An acceptor in a spherical valence band under uniaxial strain

The Luttinger parameters are γ₁ = 1 and γ₂ = γ₃ = 0.1. With spin-3/2 matrices J, in effective atomic units, H = 0.625p² − 0.1(p·J)² + 0.25J_z² − 1/r. Enclose E, the lowest level with F_z = L_z + J_z = 3/2 and even parity, in the 3D continuum.

Bounds are rounded outwards (lower ones down, upper ones up). Gaps and percentages come from the printed numbers.

The bands' inverse masses are 0.8 and 1.2. At p = 0 the states J_z = 3/2, 1/2, −1/2, −3/2 have energies 0.5625, 0.0625, 0.0625 and 0.5625, so the lowest edge is E₀ = 0.0625. The kinetic energy is ½p·Gp for a 12×12 matrix G, whose symmetric choice has eigenvalues 0.6 (×4), 1.1 (×6) and 1.5 (×2). The momenta commute, so 0.2iε_abc J_c can be added to G_ab for free, which makes them 0.8 (×10) and 2 (×2).

The kinetic energy is at least 0.4p², and the sector's lowest Coulomb level has n = 1, so E ≥ −1/(2·0.8·1²) + 0.0625 ≥ −0.56250. From above, the trial function e^(−λr) with nℓ, m, spin = 1s, 0, 3/2 has ⟨H⟩ = 0.5λ² − λ + 0.5625, and λ = 1 gives E ≤ 0.0625.

To prove E ≥ ε, show that H − ε has no negative eigenvalue. For a share t of the kinetic energy, write H − ε = [t(p² + λ²)/2 − 1/r] + W. The bracket is diagonal in the Sturmians, which are Coulomb functions with the common exponent λ and ⟨1/r⟩ = 1. Its entries are tλn − 1, with n = radial nodes + ℓ + 1, so only the first few are negative. W is a sum of squares ‖Xψ‖². Projecting each Xψ on a few Sturmians can only lower it, and leaves a finite matrix (Bazley–Fox).

Take t = 0.79, λ = 1.2 and ε = −0.50631, so that W = ½p·(G − 0.79)p + diag(0.50001, 0.00001, 0.00001, 0.50001). Drop the last term, which is positive. Let c₁ to c₁₀ be ψ's coefficients on (nℓ, m, spin) = (1s, 0, 3/2), (2s, 0, 3/2), (3s, 0, 3/2), (3d, 2, −1/2), (3d, 1, 1/2), (3d, 0, 3/2), (4s, 0, 3/2), (4d, 2, −1/2), (4d, 1, 1/2), (4d, 0, 3/2). The bracket is nonnegative on all others, and on these it gives
  −0.052c₁² + 0.896c₂² + 1.844c₃² + 1.844c₄² + 1.844c₅² + 1.844c₆² + 2.792c₇² + 2.792c₈² + 2.792c₉² + 2.792c₁₀².
Projected on n ≤ 3, the term in p·(G − t)p adds
  0.1134(c₁ + (√2/3)c₂ − (√3/3)c₃ + (40√3/63)c₄ − (40√3/63)c₅ + (20√6/63)c₆ − (1/3)c₇ + (20√2/63)c₈ − (20√2/63)c₉ + (20/63)c₁₀)²
  + 0.1260(c₂ − (√2/2)c₇ + (20/21)c₈ − (20/21)c₉ + (10√2/21)c₁₀)²
  + 0.01406(c₄ − (20/41)c₅ + (10√2/41)c₆ + (√6/6)c₈ − (10√6/123)c₉ + (10√3/123)c₁₀)²
  + 0.01071(c₅ − (10√2/61)c₆ + (√6/6)c₉ − (10√3/183)c₁₀)²
  + 0.008380(c₆ + (√6/6)c₁₀)²
  + 0.01171(c₈ − (20/41)c₉ + (10√2/41)c₁₀)²
  + 0.008927(c₉ − (10√2/61)c₁₀)²
  + 0.006984(c₁₀)².
The sum has the diagonal 0.0614, 1.05, 1.88, 2.00, 2.00, 1.92, 2.87, 2.94, 2.94, 2.87. Eliminating c₁₀ down to c₁ gives the pivots 2.87, 2.94, 2.93, 2.86, 1.92, 1.99, 1.98, 1.88, 1.02, 0.039. With no negative pivots, E ≥ −0.50631.

Now every square is projected on n ≤ N + 1 and ℓ ≤ max ℓ + 1. The upper bound is Rayleigh–Ritz's on n ≤ N, with its own λ, and both are checked in interval arithmetic.
N | max ℓ | functions | λ | t | lower | upper | gap/binding | seconds, given λ
1 | 0 | 1 | 0.7 | 0.76 | −0.13 | 0.063 | 3.0 | 0.09
2 | 1 | 2 | 0.55 | 0.798 | −0.072 | 0.063 | 2.1 | 0.09
3 | 2 | 6 | 0.5 | 0.79 | −0.040 | 0.0023 | 0.66 | 0.1
5 | 4 | 18 | 0.4 | 0.798 | −0.020 | −0.0007 | 0.30 | 0.1
7 | 5 | 34 | 0.4 | 0.798 | −0.0063 | −0.00128 | 0.078 | 0.1
10 | 6 | 74 | 0.4 | 0.79 | −0.0031 | −0.00149 | 0.025 | 0.1
14 | 7 | 122 | 0.4 | 0.79 | −0.00212 | −0.001543 | 0.0090 | 0.2
20 | 8 | 242 | 0.4 | 0.79 | −0.00176 | −0.001554 | 0.0032 | 0.3
28 | 10 | 442 | 0.4 | 0.79 | −0.001633 | −0.001555 | 0.0012 | 1
36 | 12 | 698 | 0.4 | 0.79 | −0.001594 | −0.001556 | 5.9e-4 | 2
The binding energy obeys 0.064056 ≤ E₀ − E ≤ 0.064094, and relative gaps use its lower end. The earlier lower bounds fall short of the best upper one by 876% (heaviest mass) and 788% (the worked projection).

Keeping only the lowest angular momenta, at N = 20 and the same λ, with t searched afresh:
max ℓ | its weight in ψ at N = 36 (uncertified) | lower | upper
0 | 0.1658 | none found | 0.0625
2 | 0.8311 | −0.00196 | −0.00124
4 | 0.0030 | −0.00176 | −0.001553
6 | 8.9e-6 | −0.00176 | −0.001554

The best Ritz function's moments (uncertified), with the first trial's in brackets, are ⟨1/r⟩ ≈ 0.294 (1.00), ⟨r⟩ ≈ 7.32 (1.50), ⟨p²⟩ ≈ 0.345 (1.00), ⟨J_z⟩ ≈ −0.0371 (1.50) and ⟨J_z²⟩ ≈ 0.582 (2.25).

Other levels, bounded the same way:
sector | level | lower | upper | level − E ≥ | ≤
F_z = 1/2, even | 1 | −0.451885 | −0.451853 | −0.450329 | −0.450259
F_z = 3/2, odd | 1 | −0.070156 | −0.070142 | −0.068600 | −0.068548
F_z = 1/2, odd | 1 | −0.070365 | −0.070353 | −0.068809 | −0.068759

Varying the coefficient of J_z²:
coefficient of J_z² | E₀ | binding at least | at most
0 | 0 | 0.518710 | 0.518732
0.125 | 0.03125 | 0.273781 | 0.273844
0.25 | 0.0625 | 0.064056 | 0.064094
0.5 | 0.125 | 0.059439 | 0.059441
1 | 0.25 | 0.059255 | 0.059256